A lower bound from overlapping impurity models for a ring of 9 sites in the attractive Hubbard model

The nine sites have one orbital each, and the nine bonds are 1–2–…–9 and 1–9. The Hamiltonian is H = −t Σ hᵢⱼ + U Σ nᵢ↑nᵢ↓, where hᵢⱼ = Σσ (c†ᵢσ cⱼσ + h.c.) hops along a bond. Here t = 1 and U = −3, so energies are in units of t.

We bound E₀, the lowest energy of this finite lattice model with eight electrons, by writing H as small impurity models plus free electrons.

Bounds are rounded outwards (lower ones down, upper ones up). Gaps and their percentages come from the printed numbers.

The one-electron levels are −2, −1.532 (twice), −0.347 (twice), 1 (twice) and 1.879 (twice), so eight free electrons leave an open shell, with two in the two orbitals at −0.347. The best determinant found gives −16.951 and a Lanczos vector of spin 0 over 15,876 determinants gives E₀ ≤ −18.068. The difference, 1.117, serves as the correlation energy.

Let P be the spin-summed density matrix of free electrons at a temperature τ. For τ = 1, the best of seven tried for single sites, the chemical potential is −0.33 and the occupations, each rounded from its full value, are 1.68, 1.54 (×2), 1.01 (×2), 0.42 (×2) and 0.20 (×2). In P, site i is tied to just one other orbital, its bath fᵢ ∝ Σ Pᵢⱼcⱼ over j ≠ i. Since −3n↑n↓ = −1.5(n − 1)² − 1.5(n − 1), we take from H, for each site, the two-orbital piece −1.5(nᵢ − 1)² − vΣσ(c†ᵢσfᵢσ + h.c.) + a(nᵢ − 1) + b(Σσ f†ᵢσfᵢσ − 1), with fᵢ normalized. What remains has no interaction, and the lowest energies of all the parts add up to a lower bound, although the fᵢ overlap. A piece's lowest energy is taken over all electron numbers. Below, fᵢ is row i of 100P, rounded and without its smallest entries, for the first of the equivalent sites; v, a and b are tuned; and the slack is the piece's mean in the symmetry-averaged trial state less its bound.

sites | fᵢ ∝ | v | a | b | energy ≥ | slack
1, 2, 3, 4, 5, 6, 7, 8, 9 | 40c₂ + 40c₉ + 2c₃ − 2c₄ − 2c₇ + 2c₈ | 0.57 | 0.32 | 0.29 | −2.1158 | 0.096

The 9 pieces add up to at least −19.0422. H's one-body matrix less theirs has eigenvalues e = −1.289, −0.935 (twice), −0.437 (twice), −0.436 (twice) and −0.293 (twice), and the remainder is Σ e(n − 1) over those orbitals, plus (U/2)(8 − 9) = 1.5. With 8 electrons Σ e(n − 1) is at least −1.702, so E₀ ≥ 1.5 − 1.702 − 19.0422 = −19.2442. The 9 pieces' slacks add up to 0.864, which is 73% of the 1.1762 between this and the upper bound.

With P unrounded, τ sets how far the baths reach. A piece can also be a bond with its baths (orthogonalized to it and each other), any one-body terms and tuned shares of U. Each bound is found and verified in about 0.04 s for sites and 0.09 s for bonds, and gaps are shares of the correlation energy.

τ | neighbours' share of Σ Pᵢⱼ², i ≠ j | E₀ ≥ from 9 sites | gap | E₀ ≥ from 9 bonds | gap
0.1 | 94% | −19.345 | 114% | −18.652 | 52%
0.2 | 95% | −19.345 | 114% | −18.650 | 52%
0.3 | 95% | −19.346 | 114% | −18.638 | 51%
0.5 | 97% | −19.317 | 112% | −18.586 | 46%
0.7 | 98% | −19.277 | 108% | −18.533 | 42%
1 | 99% | −19.247 | 106% | −18.512 | 40%
2 | 99.9% | −19.255 | 106% | −18.566 | 45%

At τ = 1, the 9 connected triples with their baths (up to six orbitals, 3.0 s) give E₀ ≥ −18.304, a gap of 21%. Without baths, the bounds and gaps are −22.824 (426%) for sites, −21.243 (284%) for bonds, −19.283 (109%) for triples and −18.569 (45%) for connected sets of four. At best, −18.304 ≤ E₀ ≤ −18.068. At other U, the best of those temperatures give:

U | best determinant | E₀ ≤ | τ | E₀ ≥ from sites | gap | τ | E₀ ≥ from bonds | gap
−0.5 | −11.744 | −11.813 | 0.7 | −12.202 | 564% | 2 | −12.054 | 349%
−1 | −12.679 | −12.894 | 0.7 | −13.580 | 319% | 2 | −13.284 | 181%
−2 | −14.641 | −15.320 | 0.7 | −16.337 | 150% | 1 | −15.815 | 73%
−4 | −19.841 | −21.092 | 2 | −22.360 | 101% | 1 | −21.465 | 30%
−8 | −33.980 | −34.931 | 2 | −36.026 | 115% | 2 | −35.150 | 23%